A sum of squares for two coupled anharmonic coordinates

(a) A particle in two dimensions has H = −∇² + V with V = 9x⁴ + y⁴ − 2xy² (ħ²/2m = 1). E₀ is its lowest energy. Enclose E₀ between a sum of squares and a Gaussian.
(b) As in (a), with V = 9x⁴ + 2y⁴ − 2xy².
(c) As in (a), with V = 9x⁴ + 4y⁴ − 2xy².

Bounds are rounded outwards (lower ones down, upper ones up). Gaps and percentages come from the rounded numbers as printed.

(a) For any real vector field W, H = ΣAᵢ†Aᵢ + U with Aᵢ = ∂ᵢ + Wᵢ and U = V + div W − |W|². So E₀ ≥ min U.

W = (x, y) has div W = 2 and |W|² = x² + y², so
  U = 9x⁴ + y⁴ − 2xy² − x² − y² + 2
    = 9(x² − y²/9 − 1/18)² + (8/9)(y² − 29/32)² + 2(xy − y/2)² + 159/128
and E₀ ≥ 159/128 > 1.24.

W = (2x, y/2) has div W = 5/2 and |W|² = 4x² + y²/4, so
  U = 9x⁴ + y⁴ − 2xy² − 4x² − y²/4 + 5/2
    = 9(x² − y²/12 − 1/4)² + (15/16)(y² − 4x/15 − 3/5)² + (3/2)(xy − y/2)² + (13/30)(x − 9/26)² + y²/8 + 161/104
and E₀ ≥ 161/104 > 1.54.

W = (2x − 1/4, y) has div W = 3 and |W|² = 4x² + y² − x + 1/16, so
  U = 9x⁴ + y⁴ − 2xy² − 4x² − y² + x + 47/16
    = 9(x² − 5/18)² + (y² − x − 1/2)² + 287/144
and E₀ ≥ 287/144 > 1.99.

W = (2x − y²/2, y) has div W = 3 and |W|² = y⁴/4 − 2xy² + 4x² + y², so
  U = 9x⁴ + 3y⁴/4 − 4x² − y² + 3
    = 9(x² − 2/9)² + (3/4)(y² − 2/3)² + 20/9
and E₀ ≥ 20/9 > 2.22.

Upper bound. Let ψ² be Gaussian with variances (α, β) and mean (x₀, 0), so that its kinetic energy is 1/(4α) + 1/(4β). Here ⟨V⟩ = 9x₀⁴ + 54x₀²α + 27α² + 3β² − 2x₀β. With α = 1/6, β = 1/3 and x₀ = 0, E₀ ≤ (3/2 + 3/4) + (3/4 + 1/3) = 10/3 < 3.34.

So 2.22 ≤ E₀ ≤ 3.34, a gap of 34% of the zero-point energy (3.26). Numerically (uncertified) E₀ ≈ 3.236. On the same scale the lower bounds 1.24, 1.54, 1.99 and 2.22 miss it by 61%, 52%, 38% and 31%, and the upper by 3.2%.

(b) W = (x, y) has div W = 2 and |W|² = x² + y², so
  U = 9x⁴ + 2y⁴ − 2xy² − x² − y² + 2
    = 9(x² − 1/9)² + 2(y² − x/2 − 1/4)² + (1/2)(x − 1/2)² + 59/36
and E₀ ≥ 59/36 > 1.63.

W = (2x, y) has div W = 3 and |W|² = 4x² + y², so
  U = 9x⁴ + 2y⁴ − 2xy² − 4x² − y² + 3
    = 9(x² − y²/18 − 2/9)² + (71/36)(y² − 40/71)² + (xy − y)² + 137/71
and E₀ ≥ 137/71 > 1.92.

W = (2x − 1/6, 4y/3) has div W = 10/3 and |W|² = 4x² + 16y²/9 − 2x/3 + 1/36, so
  U = 9x⁴ + 2y⁴ − 2xy² − 4x² − 16y²/9 + 2x/3 + 119/36
    = 9(x² − 5/18)² + 2(y² − x/2 − 4/9)² + (1/2)(x − 2/9)² + 355/162
and E₀ ≥ 355/162 > 2.19.

W = (2x − y²/2, y) has div W = 3 and |W|² = y⁴/4 − 2xy² + 4x² + y², so
  U = 9x⁴ + 7y⁴/4 − 4x² − y² + 3
    = 9(x² − 2/9)² + (7/4)(y² − 2/7)² + 152/63
and E₀ ≥ 152/63 > 2.41.

Upper bound. Here ⟨V⟩ = 9x₀⁴ + 54x₀²α + 27α² + 6β² − 2x₀β. With α = 1/6, β = 1/3 and x₀ = 1/30, E₀ ≤ (3/2 + 3/4) + (68401/90000 + 2/3 − 1/45) < 3.66.

So 2.41 ≤ E₀ ≤ 3.66, a gap of 35% of the zero-point energy (3.53). Numerically (uncertified) E₀ ≈ 3.524. On the same scale the lower bounds 1.63, 1.92, 2.19 and 2.41 miss it by 54%, 45%, 38% and 32%, and the upper by 3.9%.

(c) W = (3x/2, 3y/2) has div W = 3 and |W|² = 9x²/4 + 9y²/4, so
  U = 9x⁴ + 4y⁴ − 2xy² − 9x²/4 − 9y²/4 + 3
    = 9(x² − 13/72)² + 4(y² − x/4 − 9/32)² + (3/4)(x − 3/8)² + 329/144
and E₀ ≥ 329/144 > 2.28.

W = (2x − 1/5, 9y/5) has div W = 19/5 and |W|² = 4x² + 81y²/25 − 4x/5 + 1/25, so
  U = 9x⁴ + 4y⁴ − 2xy² − 4x² − 81y²/25 + 4x/5 + 94/25
    = 9(x² − 1/4)² + 4(y² − x/4 − 13/32)² + (1/4)(x − 1/40)² + y²/100 + 8119/3200
and E₀ ≥ 8119/3200 > 2.53.

Upper bound. Here ⟨V⟩ = 9x₀⁴ + 54x₀²α + 27α² + 12β² − 2x₀β. With α = 1/6, β = 1/4 and x₀ = 1/30, E₀ ≤ (3/2 + 1) + (68401/90000 + 3/4 − 1/60) < 4.00.

So 2.53 ≤ E₀ ≤ 4.00, a gap of 38% of the zero-point energy (3.88). Numerically (uncertified) E₀ ≈ 3.879. On the same scale the lower bounds 2.28 and 2.53 miss it by 41% and 35%, and the upper by 3.1%.